Casimir bounds for a Heisenberg magnet on the infinite square bilayer with crossed bonds

Site i has spin sᵢ and spin vector Sᵢ (ħ = 1), for which its name also stands. Letters name the sites of a cell, subscripts give the cell's coordinates, and H is the sum of h over all translations. Enclose the ground-state energy per cell, e₀, for
  (a) h = a₀₀·a₁₀ + a₀₀·a₀₁ + b₀₀·b₁₀ + b₀₀·b₀₁ + a₀₀·b₁₀ + a₁₀·b₀₀ + a₀₀·b₀₁ + a₀₁·b₀₀ − a₀₀·b₀₀, with all spins 1/2
  (b) h = 4a₀₀·a₁₀ + 4a₀₀·a₀₁ + 4b₀₀·b₁₀ + 4b₀₀·b₀₁ + 4a₀₀·b₁₀ + 4a₁₀·b₀₀ + 4a₀₀·b₀₁ + 4a₀₁·b₀₀ + a₀₀·b₀₀, with all spins 1
  (c) h = a₀₀·a₁₀ + a₀₀·a₀₁ + b₀₀·b₁₀ + b₀₀·b₀₁ + a₀₀·b₁₀ + a₁₀·b₀₀ + a₀₀·b₀₁ + a₀₁·b₀₀ + 4a₀₀·b₀₀, with all spins 1/2

(a) Giving each term its own lowest eigenvalue, e₀ ≥ −25/4. Larger blocks can do better, and the addition of angular momenta solves some of them. Translates of a term count as the same term.

If the spins of two groups of sites add up to p ≥ q, the scalar product of their spin vectors is at least −q(p + 1). Allowing stars (a site with some of its neighbours), write h as the sum of the left sides in
  −a₀₀·b₀₀ ≥ −1/4
  (1/2)a₁₁·(a₁₀ + b₁₀ + a₀₁ + b₀₁ + a₂₁ + b₂₁ + a₁₂ + b₁₂) ≥ −(1/2)·(1/2)·5 = −5/4
  (1/2)b₁₁·(a₁₀ + b₁₀ + a₀₁ + b₀₁ + a₂₁ + b₂₁ + a₁₂ + b₁₂) ≥ −5/4
The shared terms add up: (1/2)·2 = 1 for a₀₀·a₀₁, a₀₀·a₁₀, b₀₀·b₀₁, b₀₀·b₁₀; 1/2 + 1/2 = 1 for a₀₁·b₀₀, a₁₀·b₀₀, a₀₀·b₁₀, a₀₀·b₀₁. So e₀ ≥ −11/4 = −2.75. Allowing fully connected groups gains nothing. Allowing bipartite blocks (two groups with every bond between them) gains nothing.

For an upper bound, take the state, repeated under the translations (x, y) with x + y even, with
  a₀₀ᶻ = b₀₀ᶻ = −1/2, a₁₀ᶻ = b₁₀ᶻ = 1/2
A bond between separate factors of the state gives ⟨Sᵢᶻ⟩⟨Sⱼᶻ⟩. Two cells give e₀ ≤ [(−1/2)·(1/2) + (−1/2)·(1/2) + (−1/2)·(1/2) + (−1/2)·(1/2) + (−1/2)·(1/2) + (−1/2)·(1/2) + (−1/2)·(1/2) + (−1/2)·(1/2) − (−1/2)·(−1/2) + (1/2)·(−1/2) + (1/2)·(−1/2) + (1/2)·(−1/2) + (1/2)·(−1/2) + (1/2)·(−1/2) + (1/2)·(−1/2) + (1/2)·(−1/2) + (1/2)·(−1/2) − (1/2)·(1/2)]/2 = −9/4 = −2.25.

Hence −2.75 ≤ e₀ ≤ −2.25, a gap of 22% of the trial energy's depth below the spectrum's mean (at 0).

(b) Term by term, e₀ ≥ −66.

Allowing stars, write h as the sum of the left sides in
  a₁₁·(a₁₀ + b₁₀ + a₀₁ + b₀₁ + a₂₁ + b₂₁ + a₁₂ + b₁₂) ≥ −1·9 = −9
  a₁₁·(a₁₀ + b₁₀ + a₀₁ + b₀₁ + b₁₁ + a₂₁ + b₂₁ + a₁₂ + b₁₂) ≥ −1·10 = −10
  2b₁₁·(a₁₀ + b₁₀ + a₀₁ + b₀₁ + a₂₁ + b₂₁ + a₁₂ + b₁₂) ≥ −2·1·9 = −18
Here 1·2 + 1·2 = 4 for a₀₀·a₀₁, a₀₀·a₁₀; 1 + 1 + 2 = 4 for a₀₁·b₀₀, a₁₀·b₀₀, a₀₀·b₁₀, a₀₀·b₀₁; 2·2 = 4 for b₀₀·b₀₁, b₀₀·b₁₀. So e₀ ≥ −37.

Over all pairs of a group with total spin S, Σ Sᵢ·Sⱼ = [S(S+1) − Σ sᵢ(sᵢ+1)]/2. Allowing fully connected groups, write h as the sum of the left sides in
  (15/8)a₁₁·(a₁₀ + b₁₀ + a₀₁ + b₀₁ + a₂₁ + b₂₁ + a₁₂ + b₁₂) ≥ −(15/8)·1·9 = −135/8
  (15/8)b₁₁·(a₁₀ + b₁₀ + a₀₁ + b₀₁ + a₂₁ + b₂₁ + a₁₂ + b₁₂) ≥ −135/8
  (1/4)[a₀₀·b₀₀ + a₀₀·a₁₀ + a₀₀·b₁₀ + b₀₀·a₁₀ + b₀₀·b₁₀ + a₁₀·b₁₀] ≥ (1/4)(0 − 4·2)/2 = −1
  (1/4)[a₀₀·b₀₀ + a₀₀·a₀₁ + a₀₀·b₀₁ + b₀₀·a₀₁ + b₀₀·b₀₁ + a₀₁·b₀₁] ≥ −1
Here (15/8)·2 + 1/4 = 4 for a₀₀·a₀₁, a₀₀·a₁₀, b₀₀·b₀₁, b₀₀·b₁₀; 15/8 + 15/8 + 1/4 = 4 for a₀₁·b₀₀, a₁₀·b₀₀, a₀₀·b₁₀, a₀₀·b₀₁; (1/4)·2 + (1/4)·2 = 1 for a₀₀·b₀₀. So e₀ ≥ −143/4 = −35.75. Allowing bipartite blocks gains nothing.

For an upper bound, take the state, repeated under the translations (x, y) with x + y even, with
  a₀₀ᶻ = b₁₁ᶻ = −1, a₁₀ᶻ = b₁₀ᶻ = 1
Two cells give e₀ ≤ [4·(−1) + 4·(−1) + 4·(−1) + 4·(−1) + 4·(−1) + 4·(−1) + 4·(−1) + 4·(−1) + (−1)·(−1) + 4·(−1) + 4·(−1) + 4·(−1) + 4·(−1) + 4·(−1) + 4·(−1) + 4·(−1) + 4·(−1) + 1]/2 = −31.

Hence −35.75 ≤ e₀ ≤ −31, a gap of 15% of the trial energy's depth below the spectrum's mean (at 0).

(c) Term by term, e₀ ≥ −9.

Allowing stars, write h as the sum of the left sides in
  3a₀₀·b₀₀ ≥ −3·(1/2)·(3/2) = −9/4
  (1/2)a₁₁·(a₁₀ + b₁₀ + a₀₁ + b₀₁ + b₁₁ + a₂₁ + b₂₁ + a₁₂ + b₁₂) ≥ −(1/2)·(1/2)·(11/2) = −11/8
  (1/2)b₁₁·(a₁₀ + b₁₀ + a₀₁ + b₀₁ + a₁₁ + a₂₁ + b₂₁ + a₁₂ + b₁₂) ≥ −11/8
Here 3 + 1/2 + 1/2 = 4 for a₀₀·b₀₀; (1/2)·2 = 1 for a₀₀·a₀₁, a₀₀·a₁₀, b₀₀·b₀₁, b₀₀·b₁₀; 1/2 + 1/2 = 1 for a₀₁·b₀₀, a₁₀·b₀₀, a₀₀·b₁₀, a₀₀·b₀₁. So e₀ ≥ −5.

Allowing fully connected groups, write h as the sum of the left sides in
  a₀₀·b₀₀ + a₀₀·a₁₀ + a₀₀·b₁₀ + b₀₀·a₁₀ + b₀₀·b₁₀ + a₁₀·b₁₀ ≥ (0 − 4·(3/4))/2 = −3/2
  a₀₀·b₀₀ + a₀₀·a₀₁ + a₀₀·b₀₁ + b₀₀·a₀₁ + b₀₀·b₀₁ + a₀₁·b₀₁ ≥ −3/2
Here 1·2 + 1·2 = 4 for a₀₀·b₀₀. So e₀ ≥ −3.

For an upper bound, take the state, repeated in every cell, with
  the singlet a₀₀·b₀₀ = −3/4
This gives ⟨h⟩ = 4·(−3/4) = −3. The bounds meet, so e₀ = −3.